Cutting a C₂₃H₁₇ anion with four hexagons into fragments: lower bounds in the Hubbard model

The neutral parent is C₂₃H₁₇, with the SMILES C=Cc1cccc2c1cc([CH]c1ccccc1)c1ccccc12. Its 23 carbons, numbered in that order, have one π orbital each, and the 26 bonds are 1–2–…–17, 18–19–20–21–22–23, 3–8, 7–23, 10–18, 12–17 and 18–23. The Hamiltonian is H = −t Σ hᵢⱼ + U Σ nᵢ↑nᵢ↓, where hᵢⱼ = Σσ (c†ᵢσ cⱼσ + h.c.) hops along a bond. Here t = 1 and U = 8, so energies are in units of t.

We bound E₀, the lowest energy of this finite lattice model with 24 π electrons, using interacting pieces of at most six atoms.

Bounds are rounded outwards (lower ones down, upper ones up). Gaps and percentages come from the printed numbers.

From above, the best determinant found, which breaks spin symmetry with |n↑ − n↓| up to 0.97, gives 0.650 and a matrix-product state of bond dimension 300 gives E₀ ≤ −2.156, with a hopping energy of −17.2. For a lower bound, put xᵢ = nᵢ − 1 and qᵢ = xᵢ²/2. Since Σxᵢ = 1, the on-site terms equal 8Σqᵢ + 4, and any multiple μ(Σxᵢ − 1) can be subtracted. If H is cut into pieces, E₀ is at least the sum of their lowest eigenvalues, each taken over all electron numbers N and spins S (Anderson's bound).

Start with the bonds. Each term is shared equally among those of the 26 pieces that contain it. Here μ = 3.6, which leaves a constant of 7.6. Like pieces share a row.

piece | how many | N, S | energy ≥
−h₁₂ + 8q₁ + 4q₂ − 3.6x₁ − 1.8x₂ | 1 | 3, 1/2 | −0.705
−h₂₃ + 4q₂ + (8/3)q₃ − 1.8x₂ − 1.2x₃ | 11 | 2, 0 | −0.953
−h₃₈ + (8/3)(q₃ + q₈) − 1.2(x₃ + x₈) | 5 | 2, 0 | −1.071
−h₄₅ + 4(q₄ + q₅) − 1.8(x₄ + x₅) | 9 | 2, 0 | −0.829

So E₀ ≥ 7.6 − 0.705 − 11×0.953 − 5×1.071 − 9×0.829 = −16.404. The pieces' ground states disagree: ⟨q₂⟩ is 0.094 in {2, 3} but 0.275 in {1, 2} (the symmetry-averaged trial state has 0.043). Moving a little of a term to the piece where it contributes the higher energy raises the sum.

The next table tunes the shares, then adds a free-electron piece that spans the whole graph (its minimum is −Σ|one-electron levels|), and then lets overlapping pieces trade terms Sᵢ·Sⱼ, xᵢxⱼ and longer hops that cancel in the sum. Each entry has its own tuned μ. A piece that lies inside a larger one is dropped. A linking piece is a bond that those rings miss, with its neighbours if that makes at most six.

pieces | how many | atoms in each | equal | tuned | free piece | trades | gap/hopping energy | seconds
bonds | 26 | 2 | −16.38 | −16.24 | −13.96 | −13.96 | 69% | 6.5
stars (an atom and its neighbours) | 22 | 3–4 | −6.90 | −5.27 | −5.27 | −5.17 | 18% | 12
connected triples | 36 | 3 | −8.39 | −7.05 | −7.05 | −7.01 | 28% | 23
hexagons with linking pieces | 7 | 5–6 | −4.89 | −4.14 | −4.14 | −3.99 | 11% | 31
connected sets of four | 58 | 4 | −7.90 | −4.79 | −4.79 | −4.57 | 14% | 180
bonds with all their neighbours | 25 | 4–6 | −6.38 | −4.27 | −4.27 | −4.04 | 11% | 93

For the hexagons with linking pieces, the three steps remove 27%, 0% and 5% of the equal shares' gap.

Here is a whole certificate on the hexagons with linking pieces, with the shares from the column “tuned” rounded. Here μ = 2.5, which leaves a constant of 6.5. A piece's slack is its mean in the trial state less its bound.

piece | copies | N, S | energy ≥ | slack
−(h₁₂ + h₂₃) − 0.4h₃₄ − 0.6h₃₈ + 8(q₁ + q₂) + 5.3q₃ + 1.2q₄ + 1.6q₈ − 2.5(x₁ + x₂) − 1.5x₃ − 0.4x₄ − 0.5x₈ | 1 | 6, 0 | −1.215 | 0.233
−0.6h₃₄ − 0.4(h₃₈ + h₇₈) − (h₄₅ + h₅₆ + h₆₇) + 2.7q₃ + 6.8q₄ + 8(q₅ + q₆) + 3.3q₇ + 2.2q₈ − x₃ − 2.1x₄ − 2.5(x₅ + x₆) − 1.3x₇ − 0.6x₈ | 1 | 7, 1/2 | −1.829 | 0.325
−0.6(h₇₈ + h₉,₁₀) − (h₇,₂₃ + h₈₉) − 0.4h₁₀,₁₈ − 0.5h₁₈,₂₃ + 4.7q₇ + 4.2q₈ + 7.2q₉ + 2.5q₁₀ + 2.4q₁₈ + 4.3q₂₃ − 1.2(x₇ + x₂₃) − 1.4x₈ − 2.3x₉ − 0.9x₁₀ − 0.6x₁₈ | 1 | 6, 0 | −1.962 | 0.696
−0.4h₉,₁₀ − 0.8h₁₀,₁₁ − 0.6h₁₀,₁₈ − 0.3h₁₁,₁₂ + 0.8q₉ + 4.9q₁₀ + 4.2q₁₁ + 0.9q₁₂ + 1.6q₁₈ − 0.2x₉ − 1.4x₁₀ − 1.3x₁₁ − 0.4(x₁₂ + x₁₈) | 1 | 6, 1 | −0.959 | 0.269
−0.2h₁₀,₁₁ − 0.7h₁₁,₁₂ − 0.4(h₁₂,₁₃ + h₁₂,₁₇) + 0.6q₁₀ + 3.8q₁₁ + 4.2q₁₂ + 1.1(q₁₃ + q₁₇) − 0.2x₁₀ − 1.2x₁₁ − x₁₂ − 0.3(x₁₃ + x₁₇) | 1 | 5, 1/2 | −0.708 | 0.184
−0.6(h₁₂,₁₃ + h₁₂,₁₇) − (h₁₃,₁₄ + h₁₄,₁₅ + h₁₅,₁₆ + h₁₆,₁₇) + 2.9q₁₂ + 6.9(q₁₃ + q₁₇) + 8(q₁₄ + q₁₅ + q₁₆) − 1.1x₁₂ − 2.2(x₁₃ + x₁₇) − 2.5(x₁₄ + x₁₅ + x₁₆) | 1 | 7, 1/2 | −1.864 | 0.102
−(h₁₈,₁₉ + h₁₉,₂₀ + h₂₀,₂₁ + h₂₁,₂₂ + h₂₂,₂₃) − 0.5h₁₈,₂₃ + 4q₁₈ + 8(q₁₉ + q₂₀ + q₂₁ + q₂₂) + 3.7q₂₃ − 1.5x₁₈ − 2.5(x₁₉ + x₂₀ + x₂₁ + x₂₂) − 1.3x₂₃ | 1 | 7, 1/2 | −2.203 | 0.276

So E₀ ≥ 6.5 − 1.215 − 1.829 − 1.962 − 0.959 − 0.708 − 1.864 − 2.203 = −4.240. The slacks add up to 2.085, which is this certificate's gap up to rounding, and 33% of that lies in the piece on {7, 8, 9, 10, 18, 23}. The best entry in the table of all the cuts gives −3.99 ≤ E₀ ≤ −2.156.